Three lower bounds compared for a hindered plane rotor

A plane rotor has H = −d²/dθ² + V with V = −(1/5) cos 2θ − (1/2) cos 4θ, on 2π-periodic functions and in units of its rotational constant. E₀ is its lowest energy. Bound E₀ by a solvable potential, by a factorization and by Temple's inequality.

Bounds are rounded outwards (lower ones down, upper ones up). Gaps, percentages and ratios of misses come from the rounded numbers as printed.

The ground state has no node, so work among states even in θ. With c = cos θ ∈ [−1, 1], V = −4c⁴ + 18c²/5 − 3/10.

Without V, level n is n². Since
  V + 7/10 = −4c⁴ + 18c²/5 + 2/5 = (1 − c²)(4c² + 2/5) ≥ 0
min–max gives E₀ ≥ −7/10.

For real W(θ), integrating ‖ψ′ + Wψ‖² by parts gives H = A†A + U, with A = d/dθ + W and U = V + W′ − W². As A†A ≥ 0, E₀ ≥ inf U, and a number lies under U if the difference can be written with no negative term. With W = (bc³ + ac) sin θ, U = b²c⁸ + (2ab − b²)c⁶ + (a² − 2ab + 4b − 4)c⁴ + (−a² + 2a − 3b + 18/5)c² − a − 3/10, and inf U is largest near a = −0.272 and b = 0.987. For W = (39c³/40 − 11c/40) sin θ,
  W′ = 39c⁴/10 − 139c²/40 + 11/40 and W² = −1521c⁸/1600 + 2379c⁶/1600 − 979c⁴/1600 + 121c²/1600
  U = 1521c⁸/1600 − 2379c⁶/1600 + 819c⁴/1600 + 79c²/1600 − 1/40
  U + 47/1440 = (c² − 5/6)²(1521c⁴/1600 + 39c²/400 + 11/1000) + 103c⁴/32000 ≥ 0
so E₀ ≥ −47/1440 > −0.033.

Let E₁ be the next level in this sector. Without V, level n is n². Since
  V + 7/10 = −4c⁴ + 18c²/5 + 2/5 = (1 − c²)(4c² + 2/5) ≥ 0
min–max gives E₁ ≥ 1 − 7/10 = 3/10. If E₁ ≥ ρ, then (H − E₀)(H − ρ) ≥ 0, so a state of mean energy η < ρ and variance σ² gives Temple's bounds η − σ²/(ρ − η) ≤ E₀ ≤ η.

For ψ = 1, (H + 3/10)ψ = 18c²/5 − 4c⁴. Averaging over the normalized measure, ⟨cⁿ⁺²⟩/⟨cⁿ⟩ = (n + 1)/(n + 2) and odd moments vanish, so ⟨c²⟩ = 1/2, ⟨c⁴⟩ = 3/8, ⟨c⁶⟩ = 5/16 and ⟨c⁸⟩ = 35/128. Then
  (ψ, (H + 3/10)ψ) = ⟨−4c⁴ + 18c²/5⟩ = −3/2 + 9/5 = 3/10
  ‖(H + 3/10)ψ‖² = ⟨16c⁸ − 144c⁶/5 + 324c⁴/25⟩ = 35/8 − 9 + 243/50 = 47/200
so η = −3/10 + 3/10 = 0 and σ² = 47/200 − (3/10)² = 29/200. Thus E₀ ≥ −(29/200)/(3/10) = −29/60 > −0.484.

So −0.033 ≤ E₀ ≤ 0.000, a gap of 4.8% of the zero-point energy (0.687). Numerically (uncertified) E₀ ≈ −0.0133. On the same scale the lower bounds −0.700, −0.033 and −0.484 miss it by 100%, 2.9% and 69%, and the upper by 1.9%. Here the factorization comes 0.4707/0.0197 ≈ 24 times closer than Temple's inequality.